Does a stack of two dielectric layers reflect at every angle up to 60°?

An infinite stack of period 1 has thicknesses d = 0.9 and 0.1 and permittivities ε = 12.5 and 20. Let ν be the period over the vacuum wavelength, and λ = (2πν)². Light that has angle θ in vacuum obeys −(p u′)′ = λ w u, with p = 1 and w = ε − sin²θ for TE waves, or p = 1/ε and w = 1 − sin²θ/ε for TM waves. The first gap runs from ν₁ to ν₂. Is any frequency in it for both polarizations and all θ ≤ 60°?

Bounds are rounded outwards (lower ones down, upper ones up). Percentages come from the printed numbers.

As θ grows w falls, so by min–max every edge rises, and only ν₂ at 0° and ν₁ at 60° matter. At 0° the two polarizations have the same bands, so start there with TE. The edges are the two lowest antiperiodic eigenvalues λⱼ = 1/xⱼ, and by Hadamard's theorem the period's transfer matrix has (2 + tr T)/4 = Π(1 − λxⱼ). A layer with r = d/p, m = wd and φ² = λrm multiplies (u, pu′) by [[cos φ, r sin φ/φ], [−λm sin φ/φ, cos φ]]. The running product T is a power series with exact rational coefficients, shown here cut short and rounded:

through layer | r | m | T₁₁ | T₁₂ | T₂₁ | T₂₂
1 | 0.9 | 11.25 | 1 − 5.0625λ + 4.2715λ² | 0.9 − 1.5188λ | −11.25λ + 18.984λ² | 1 − 5.0625λ + 4.2715λ²
2 | 0.1 | 2 | 1 − 6.2875λ + 6.7153λ² | 1 − 2.1183λ | −13.25λ + 30.301λ² | 1 − 6.9625λ + 7.8769λ²

The full, unrounded product has
(2 + tr T)/4 ≈ 1 − 3.3125 λ + 3.648060 λ² − 1.604693 λ³ + 0.3778290 λ⁴ − 0.05532742 λ⁵ + …

The xⱼ are the Green's operator's eigenvalues, all positive, and Newton's identities give its traces sₙ = Σ xⱼⁿ:
s₁ = Σr Σm/4 = 1×13.25/4 = 3.3125
s₂ ≈ 3.3125 s₁ − 3.648060 × 2 ≈ 3.676536
s₃ ≈ 3.3125 s₂ − 3.648060 s₁ + 1.604693 × 3 ≈ 4.908406
s₄ ≈ 3.3125 s₃ − 3.648060 s₂ + 1.604693 s₁ − 0.3778290 × 4 ≈ 6.651101
s₅ ≈ 3.3125 s₄ − 3.648060 s₃ + 1.604693 s₂ − 0.3778290 s₁ + 0.05532742 × 5 ≈ 9.050403

Since x₁ ≤ s₁, ν₁ ≥ 0.0874 (Lyapunov, Krein). The ratio sₙ/sₙ₋₁ bounds x₁ from below, being a weighted mean of the xⱼ. Likewise the roots of (s₃ − xs₂)(s₅ − xs₄) = (s₄ − xs₃)² are Ritz values, and bound x₁ and x₂ from below. From these s₂ to s₅, x² − 1.74125x + 0.515605 ≈ 0, so x₁ ≥ 1.3629 and x₂ ≥ 0.378. Each leaves less of s₅ for the other: x₁⁵ + x₂⁵ ≤ s₅, with x₂ ≤ x₁, gives x₁ ≤ 1.5534 and x₂ ≤ 1.35. The exact traces confirm all four. Without rounding, in terms of ν = 1/(2π√x), and ending at other traces, against a true gap of about 0.007796 (uncertified, from the roots of 2 + tr T):

last trace | ν₁ | ν₂ | share of the gap proved
1 | ≥ 0.0874 | ≥ 0.123 | none
2 | [0.114, 0.152] | ≥ 0.136 | none
3 | [0.122, 0.138] | ≥ 0.137 | none
4 | [0.125, 0.137] | [0.137, 0.512] | none
5 | [0.1276, 0.1364] | [0.137, 0.259] | 7.70%
6 | [0.1299, 0.1357] | [0.137, 0.160] | 16.7%
7 | [0.1328, 0.1342] | [0.1400, 0.1432] | 74.4%
8 | [0.13348, 0.13364] | [0.14114, 0.14156] | 96.2%
9 | [0.133547, 0.133565] | [0.141325, 0.141375] | 99.5%

For TM at 60°:

through layer | r | m | T₁₁ | T₁₂ | T₂₁ | T₂₂
1 | 11.25 | 0.846 | 1 − 4.7588λ + 3.7743λ² | 11.25 − 17.845λ | −0.846λ + 1.3420λ² | 1 − 4.7588λ + 3.7743λ²
2 | 2 | 0.09625 | 1 − 6.547λ + 6.9721λ² | 13.25 − 28.510λ | −0.94225λ + 1.8845λ² | 1 − 5.9378λ + 5.9862λ²

The full, unrounded product has
(2 + tr T)/4 ≈ 1 − 3.121203 λ + 3.239572 λ² − 1.343177 λ³ + 0.2981165 λ⁴ − 0.04115296 λ⁵ + …

s₁ = Σr Σm/4 = 13.25×0.94225/4 = 3.121203125
s₂ ≈ 3.121203 s₁ − 3.239572 × 2 ≈ 3.262765
s₃ ≈ 3.121203 s₂ − 3.239572 s₁ + 1.343177 × 3 ≈ 4.101921
s₄ ≈ 3.121203 s₃ − 3.239572 s₂ + 1.343177 s₁ − 0.2981165 × 4 ≈ 5.232828
s₅ ≈ 3.121203 s₄ − 3.239572 s₃ + 1.343177 s₂ − 0.2981165 s₁ + 0.04115296 × 5 ≈ 6.702004

From these s₂ to s₅, x² − 1.62440x + 0.438385 ≈ 0, so x₁ ≥ 1.2826 and x₂ ≥ 0.341. Then x₁ ≤ 1.4628 and x₂ ≤ 1.27. The exact traces confirm all four. Without rounding, in terms of ν = 1/(2π√x), and ending at other traces, against a true gap of about 0.007699:

last trace | ν₁ | ν₂ | share of the gap proved
1 | ≥ 0.0900 | ≥ 0.127 | none
2 | [0.118, 0.156] | ≥ 0.140 | none
3 | [0.125, 0.142] | ≥ 0.141 | none
4 | [0.129, 0.141] | [0.141, 0.531] | none
5 | [0.1315, 0.1406] | [0.141, 0.273] | 5.20%
6 | [0.1338, 0.1400] | [0.142, 0.167] | 26.0%
7 | [0.1369, 0.1385] | [0.1440, 0.1475] | 71.4%
8 | [0.13766, 0.13784] | [0.14521, 0.14567] | 95.7%
9 | [0.137737, 0.137757] | [0.145416, 0.145471] | 99.5%

So ν₁ at 60° lies in [0.137737, 0.137757] for TM, and nine traces likewise put it in [0.137263, 0.137279] for TE, against [0.141325, 0.141375] for ν₂ at 0°. Hence 0.137757 < ν < 0.141325 is in the gap throughout, which is 46% of the gap proved at 0°.